Testing a bound from the variance for a well between two plateaus

A particle on the line has H = −d²/dx² + V with V = 20 tanh⁴x − tanh²x − 2 tanh x (ħ²/2m = 1). E₀ is its lowest energy. Put t = tanh x ∈ (−1, 1), so that t′ = 1 − t² and V = 20t⁴ − t² − 2t, which tends to 21 on the left and 17 on the right. The state ψ = (1 − 4t)φ with φ = e^(x/2) sech³x has mean energy η and variance σ². Let C = η − σ²/(75/16), which is Temple's formula with the gap above φ in the Rosen–Morse problem whose lowest state is φ. Prove or refute the claim E₀ ≥ C.

Bounds are rounded outwards (lower ones down, upper ones up), and in the proof C is rounded towards E₀. Percentages come from the rounded numbers as printed.

For ψ = (1 − 4t)φ with φ = e^(x/2) sech³x, (H − 7)ψ = (−80t⁵ + 20t⁴ + 84t³ − 21t² − 14t − 1/4)φ. Averaging over the normalized φ², (n + 6)⟨tⁿ⁺¹⟩ = n⟨tⁿ⁻¹⟩ + ⟨tⁿ⟩, so ⟨t⟩ = 1/6, ⟨t²⟩ = 1/6, ⟨t³⟩ = 1/16, ⟨t⁴⟩ = 1/16, ⟨t⁵⟩ = 1/32, ⟨t⁶⟩ = 1/32, ⟨t⁷⟩ = 7/384, ⟨t⁸⟩ = 7/384, ⟨t⁹⟩ = 3/256 and ⟨t¹⁰⟩ = 3/256. Then
  ‖ψ‖² = ⟨16t² − 8t + 1⟩ = 8/3 − 4/3 + 1 = 7/3
  (ψ, (H − 7)ψ) = ⟨320t⁶ − 160t⁵ − 316t⁴ + 168t³ + 35t² − 13t − 1/4⟩ = 10 − 5 − 79/4 + 21/2 + 35/6 − 13/6 − 1/4 = −5/6
  ‖(H − 7)ψ‖² = ⟨6400t¹⁰ − 3200t⁹ − 13040t⁸ + 6720t⁷ + 8456t⁶ − 4048t⁵ − 1921t⁴ + 546t³ + 413t²/2 + 7t + 1/16⟩ = 75 − 75/2 − 5705/24 + 245/2 + 1057/4 − 253/2 − 1921/16 + 273/8 + 413/12 + 7/6 + 1/16 = 39/4
so η = 7 + (−5/6)/(7/3) = 93/14 and σ² = (39/4)/(7/3) − (5/14)² = 397/98. So C = 93/14 − (397/98)/(75/16) = 42473/7350 > 5.778. Temple's inequality would need a proof that the rest of the spectrum lies above 93/14 + 75/16 = 1269/112.

Take ψ = φ = e^(x/2) sech³x, so that ψ′/φ = 1/2 − 3t. Averaging over the normalized φ², (n + 6)⟨tⁿ⁺¹⟩ = n⟨tⁿ⁻¹⟩ + ⟨tⁿ⟩, so ⟨t⟩ = 1/6, ⟨t²⟩ = 1/6 and ⟨t⁴⟩ = 1/16. Then
  kinetic = ⟨9t² − 3t + 1/4⟩ = 3/2 − 1/2 + 1/4 = 5/4
  potential = ⟨20t⁴ − t² − 2t⟩ = 5/4 − 1/6 − 1/3 = 3/4
and E₀ ≤ 5/4 + 3/4 = 2. That is less than C, so the claim is false.

A valid lower bound. For real W(x), integrating ‖ψ′ + Wψ‖² by parts gives H = A†A + U, with A = d/dx + W and U = V + W′ − W². As A†A ≥ 0, E₀ ≥ inf U, and a number lies under U if the difference can be written with no negative term. With W = kt³ + bt + a, U = −k²t⁶ + (−2bk − 3k + 20)t⁴ − 2akt³ + (−b² − b + 3k − 1)t² − (2ab + 2)t + b − a², and inf U is largest near a = −0.403, b = 2.11 and k = 1.87. For W = 19t³/10 + 41t/20 − 2/5,
  W′ = −57t⁴/10 + 73t²/20 + 41/20 and W² = 361t⁶/100 + 779t⁴/100 − 38t³/25 + 1681t²/400 − 41t/25 + 4/25
  U = −361t⁶/100 + 651t⁴/100 + 38t³/25 − 621t²/400 − 9t/25 + 189/100
  U − 69/40 = (t − 1/3)²[(t + 1/2)²[(t + 1)(361/75 − 361t/100) + 77/400] + (t/54 + 9131/64800)] + (961/72000)(t − 245/279)² + 41t²/18000 ≥ 0
so E₀ ≥ 69/40 = 1.725.

So 1.725 ≤ E₀ ≤ 2.000, a gap of 11% of the zero-point energy (2.47). Numerically (uncertified) E₀ ≈ 1.9414. On the same scale the lower bound misses it by 8.8%, and the upper by 2.4%. C ≈ 5.7786 lies above the numerical E₀ by 155% of that scale. The next level is near 6.86, against η ≈ 6.64.